The spin of five strongly repelling electrons on a seven-site cluster with 13 bonds

The seven sites have one orbital each, and the 13 bonds are 1–2–3–4–5–6, 1–3, 1–5, 1–7, 2–5, 2–7, 3–6, 3–7 and 4–6. The Hamiltonian is H = −Σ tᵢⱼhᵢⱼ + U Σ nᵢ↑nᵢ↓, where hᵢⱼ = Σσ (c†ᵢσ cⱼσ + h.c.) hops along a bond. The hopping tᵢⱼ is 1.5 on 4–6, and 1 on the other bonds.

This finite Hubbard model holds five electrons, and E(S) is its lowest energy with total spin S. Which spin does the ground state have at large U, and from which U on can that be proved?

Each U that suffices for the proof is rounded up, as are bounds marked ≤. Ratios come from the printed numbers.

The one-electron levels are −3.92223, −1.78003, −0.26538, 1, 1.17931, 1.50000 and 2.28832. The fully polarized state fills the lowest five, for an energy of −3.7883 at any U. Let T be the hopping, P project on states with no doubly occupied site, and Q = 1 − P. At U = ∞ only PTP is left.

S | multiplets in P | in Q | lowest of T | lowest of PTP
1/2 | 105 | 385 | −11.6699 | −5.3936
3/2 | 84 | 140 | −8.8899 | −4.8220
5/2 | 21 | 0 | −3.7883 | −3.7883

The doublet wins at U = ∞, and since that state feels no repulsion, its energy E* ≈ −5.3936 is an upper bound at every U. For another spin, let γ be the height of PTP above E*, and κ the depth of T below E*, so that Q(H − E*)Q ≥ U − κ. With B = QTP, the Schur complement shows that this spin lies above E* once U > κ + ‖B(PTP − E*)⁻¹B†‖, and more crudely once U > κ + ‖B‖²/γ. For S = 3/2 the crude value is about 3.4963 + 18.87/0.5716. Keeping all of QHQ gives the exact U at which the spin passes E*. Each value is rounded up and verified (0.08 s in all), and covers every larger U. S = 5/2 has no states in Q, and stays above E*.

S | κ | γ | ‖B‖² | U that suffices: crude | with the resolvent | with all of QHQ
3/2 | 3.4963 | 0.5716 | 18.87 | 36.6 | 30.6 | 24

So the ground state is a doublet for every U ≥ 24. The crude test asks for 1.53 times that, and the resolvent for 1.28 times. The doublet's own energy is lower at finite U, and an upper bound found at one U holds for all smaller U. Using it in place of E* extends the proof a step at a time.

from U | E(1/2) ≤ | first other spin to reach it | proved down to U
24 | −6.4698 | 3/2 | 6.86
6.86 | −8.2839 | 3/2 | 1.12
1.12 | −10.8216 | none | 0

Together these prove S = 1/2 for all U ≥ 0. Uncertified values of E(S) − E*, for the spins that depend on U, are:

U | S = 1/2 | S = 3/2
1 | −5.512 | −2.946
2 | −4.862 | −2.474
5 | −3.461 | −1.470
10 | −2.234 | −0.636
20 | −1.267 | −0.099
50 | −0.541 | 0.281
100 | −0.276 | 0.423

Other electron numbers N < 7 go the same way.

N | E* | other S | κ | γ | ‖B‖² | U with the resolvent | with all of QHQ
2 | −6.6374 (S = 0) | 1 | −0.9351 | 0.9351 | 0.00 | 0 | 0
3 | −7.2555 (S = 1/2) | 3/2 | −1.2879 | 1.2879 | 0.00 | 0 | 0
4 | −6.8119 (S = 0) | 1 | 3.0780 | 0.3789 | 19.77 | 48.9 | 42.8
4 | the same | 2 | −1.8443 | 1.8443 | 0.00 | 0 | 0
6 | −3.2536 (S = 0) | 1 | 7.4163 | 0.0797 | 27.56 | 340 | 331
6 | the same | 2 | 4.4570 | 0.2536 | 17.15 | 67.2 | 61.2
6 | the same | 3 | −0.9653 | 0.9653 | 0.00 | 0 | 0